Borromean windows of AABB and its parts, in Morse wells

Particles move in the three-dimensional continuum at zero total momentum, with H = Σkᵢpᵢ² + gΣxᵢⱼ v(rᵢⱼ), p = −i∇ and v(r) = 2 exp(−2r) − exp(−r). Here k = ħ²/2m is 1 for A and 1/3 for B, and x is 0.75 for AA, 1 for AB and 0.4 for BB. Like particles are bosons. For AAB, ABB and AABB, numbered as written, bound the critical g above which H has negative spectrum. Which can be bound while none of their parts is?

Bounds are rounded outwards (lower ones down, upper ones up), which can only narrow a proved window. The table's ratios come from the printed bounds, and are also rounded outwards.

Counting nodes at zero energy shows that p² + gv first binds at g₀ ∈ [2.3818, 2.3819]. So a pair binds at g₀(kᵢ + kⱼ)/x, which is in [6.351, 6.352] for AA, [3.175, 3.176] for AB and [3.969, 3.970] for BB.
If the kinetic energy T is at least Σaᵢⱼpᵢⱼ², with each pᵢⱼ conjugate to rᵢⱼ, then H ≥ 0 for g ≤ g₀ min(a/x). The naive shares (kᵢ + kⱼ)/(number of bodies − 1) drop each pair's overall motion, and Hall and Post's (kᵢ + kⱼ)(mᵢ + mⱼ)/Σm do not. Better still, take a simplex with squared edges Dᵢⱼ, put (Dⱼₗ − Dᵢₗ)/2Dᵢⱼ of each spectator's pₗ into pᵢⱼ, match T whenever pᵢ = −pⱼ and the rest vanish, and tune D until a is nearly proportional to x. Shares and their equations are exact rationals, used unrounded, and decimals of a/x are rounded down. In the other direction, a trial state has negative energy above g = ⟨T⟩/⟨−Σxv⟩.

AAB. For AA and AB, the naive a/x = (4/3, 2/3) gives 1.587, and Hall and Post's (16/15, 16/15) gives 2.540. Edges D₁₂ = 3 and D₁₃ = 2 give p₁₂ = (p₁ − p₂)/2 and p₁₃ = (p₁ − p₃)/2 − (1/4)p₂. Matching needs
a₁₂ + (9/8) a₁₃ = 2
(1/4) a₁₂ + (17/16) a₁₃ = 4/3
so T = (4/5) p₁₂² + (16/15) (p₁₃² + p₂₃²). Now a/x ≥ (16/15, 16/15), and nothing binds up to 2.540.

ABB. For AB and BB, the naive a/x = (2/3, 5/6) gives 1.587, and Hall and Post's (16/21, 10/7) gives 1.814. Edges D₁₂ = 21 and D₂₃ = 17 give p₁₂ = (p₁ − p₂)/2 − (2/21)p₃ and p₂₃ = (p₂ − p₃)/2. Matching needs
1.3543 a₁₂ + (1/4) a₂₃ ≈ 1.333
0.3277 a₁₂ + a₂₃ ≈ 0.6667
so T ≈ 0.9169 (p₁₂² + p₁₃²) + 0.3662 p₂₃². Now a/x ≥ (0.9169, 0.9155), and nothing binds up to 2.180.

AABB. For AA, AB and BB, the naive a/x = (8/9, 4/9, 5/9) gives 1.058, and Hall and Post's (2/3, 2/3, 5/4) gives 1.587. Edges D₁₂ = 81, D₁₃ = 58 and D₃₄ = 41 give p₁₂ = (p₁ − p₂)/2, p₁₃ = (p₁ − p₃)/2 − (23/116)p₂ − (17/116)p₄ and p₃₄ = (p₃ − p₄)/2. Matching needs
a₁₂ + 1.9504 a₁₃ ≈ 2
(1/4) a₁₂ + 1.5117 a₁₃ + (1/4) a₃₄ ≈ 1.333
0.4997 a₁₃ + a₃₄ ≈ 0.6667
so T ≈ 0.5540 p₁₂² + 0.7414 (p₁₃² + p₁₄² + p₂₃² + p₂₄²) + 0.2962 p₃₄². Now a/x ≥ (0.7387, 0.7413, 0.7404), and nothing binds up to 1.759.

Sums of correlated Gaussians (their number and time in brackets) give upper bounds. The last column is the critical g relative to the g at which one of the cluster's pairs first binds, so it is at most 1.
cluster | critical g ≥ | ≤, small basis | ≤, large basis | ratio
AAB | 2.540 | 2.989 (8, 0.1 s) | 2.964 (32, 1.2 s) | [0.799, 0.934]
ABB | 2.180 | 2.625 (8, 0.1 s) | 2.605 (32, 1.7 s) | [0.686, 0.821]
AABB | 1.759 | 2.229 (10, 0.6 s) | 2.219 (48, 14 s) | [0.553, 0.699]
AAB is bound with no bound part for 2.964 < g ≤ 3.175. ABB is bound with no bound part for 2.605 < g ≤ 3.175. AABB has negative spectrum before any pair does, but ABB is only excluded up to 2.180, so which of them binds first is undecided.